How a Zeeman field on S1 polarizes the rest of isothiazole

Isothiazole, C₃H₃NS, is the planar ring S–N–CH–CH–CH, numbered 1 to 5 in that order. The ring atoms lie on a circle in the yz plane, with z pointing from its centre to S1 and numbers increasing from +z towards +y, and outside bonds are radial. It has S1–N2 = 1.67, N2–C3 = 1.32, C3–C4 = 1.43, C4–C5 = 1.38, C5–S1 = 1.72 and C–H = 1.09 Å. Ĥ is the Coulomb Hamiltonian of 6 π electrons (38 more are frozen) in 5 orbitals: π₁² π₂² π₃² of Hartree–Fock (RHF) in cc-pVDZ, and the 2 virtual π combinations closest to the STO-3G space. Its rounded integrals define a finite-basis problem, not the continuum one. Energies are in Eh, with totals counted from E(RHF) = −567.306 Eh. The Fock levels are π₁ −0.558, π₂ −0.375 (36% on C5), π₃ −0.352 (50% on S1), π₄ 0.188 (33% on C5) and π₅ 0.335 (38% on C4). Percentages are uncertified weights of orbitals on atoms and, below, of vectors in excitations i → a of the RHF determinant (only the largest are listed).

ψ is the lowest of 50 ¹A′ states (in Cs), with energy E₀. Let O_b be the π spin S_z on atom b, in Löwdin-orthogonalized projections of the valence STO-3G functions. Adding −εO_a to Ĥ, where a is S1, changes ⟨O_b⟩ by εR_b to first order. Bound R_b, first when b is C4. Bounds are rounded outwards. Widths are taken from the printed bounds; other table entries, intermediate steps and diagnostics use unrounded values.

As an exception, the self-response's ratio to the uncoupled one comes from the printed numbers. Its range is rounded outwards.

R_b = 2⟨f|K⁻¹|g⟩, where K = Ĥ − E₀, and f and g are O_aψ and O_bψ, both triplets. An untimed diagonalization, then verified, supplies ψ and the gap in K ⪰ Δ for each symmetry in which f has a part:
symmetry | states | lowest state | Δ | f consists of | ‖f‖ | ‖g‖ | ⟨f, g⟩
³A′ | 45 | 81% π₂ → π₄ | 0.192 | 58% π₃ → π₄ and 30% π₁ → π₄ | 0.2522 | 0.3969 | −0.0067

For any x and y, with residuals r = f − Kx and s = g − Ky, J = ⟨f, y⟩ + ⟨x, s⟩ is off by ⟨r|K⁻¹|s⟩. As ‖2K⁻¹ − 1/Δ‖ ≤ 1/Δ, R_b lies in 2J + (⟨r, s⟩ ± ‖r‖‖s‖)/Δ (Barnsley–Robinson). With x = y = 0 this is (−0.006735 ± 0.2522×0.3969)/0.192 ≈ [−0.56, 0.49]. Taking x = f/ω, with f's mean excitation energy ω = 0.328, and y likewise, gives −0.0774 + (−0.0007414 ± 0.06997×0.1470)/0.192 ≈ [−0.14, −0.02]. Later rows make J stationary in larger spaces: the span of O_cψ over all atoms c, or excitations of the determinant. Widths are relative to the uncertified R_b = −0.0841.
x and y | dimension | ms | 2J | centre shift | ± | R_b | relative width | R_a
x = y = 0 | 0 | 1 | 0 | −0.035 | 0.521 | [−0.56, 0.49] | 1250% | [0.00, 0.67]
x ∝ f, y ∝ g | 1 | 0.9 | −0.077 | −0.004 | 0.054 | [−0.14, −0.02] | 143% | [0.388, 0.440]
span of all O_cψ | 4 | 1 | −0.082 | −0.0022 | 0.0413 | [−0.126, −0.042] | 99.9% | [0.396, 0.442]
singles | 6 | 1 | −0.062 | −0.038 | 0.242 | [−0.35, 0.15] | 595% | [0.36, 0.63]
up to doubles | 24 | 1 | −0.08 | −0.01 | 0.187 | [−0.28, 0.10] | 452% | [0.38, 0.57]
up to triples | 42 | 1 | −0.08425 | 0.00084 | 0.00141 | [−0.0849, −0.0820] | 3.4% | [0.4122, 0.4134]

The 4 vectors made from the correlated ψ give an interval 4.5 times narrower than the 24 excitations of the determinant.

For all atoms, beside the uncertified sum over uncoupled RHF orbitals:
b | bonds from S1 | ⟨f, g⟩ | uncoupled | x ∝ f, y ∝ g | span of all O_cψ | up to triples | first of all the trial spaces to fix the sign
S1 | 0 | 0.0636 | 0.211 | [0.388, 0.440] | [0.396, 0.442] | [0.4122, 0.4134] | x ∝ f, y ∝ g
N2 | 1 | −0.0181 | −0.042 | [−0.10, 0.02] | [−0.074, 0.019] | [−0.0337, −0.0302] | up to triples
C5 | 1 | −0.0282 | −0.075 | [−0.20, −0.08] | [−0.188, −0.096] | [−0.1421, −0.1380] | x ∝ f, y ∝ g
C3 | 2 | −0.0107 | −0.053 | [−0.22, −0.09] | [−0.214, −0.117] | [−0.1585, −0.1563] | x ∝ f, y ∝ g
C4 | 2 | −0.0067 | −0.041 | [−0.14, −0.02] | [−0.126, −0.042] | [−0.0849, −0.0820] | x ∝ f, y ∝ g

Alternation of the sign with the number of bonds provably fails at C3 and C4. By the best bounds on R_a, the self-response is 1.95 to 1.96 times the uncoupled one.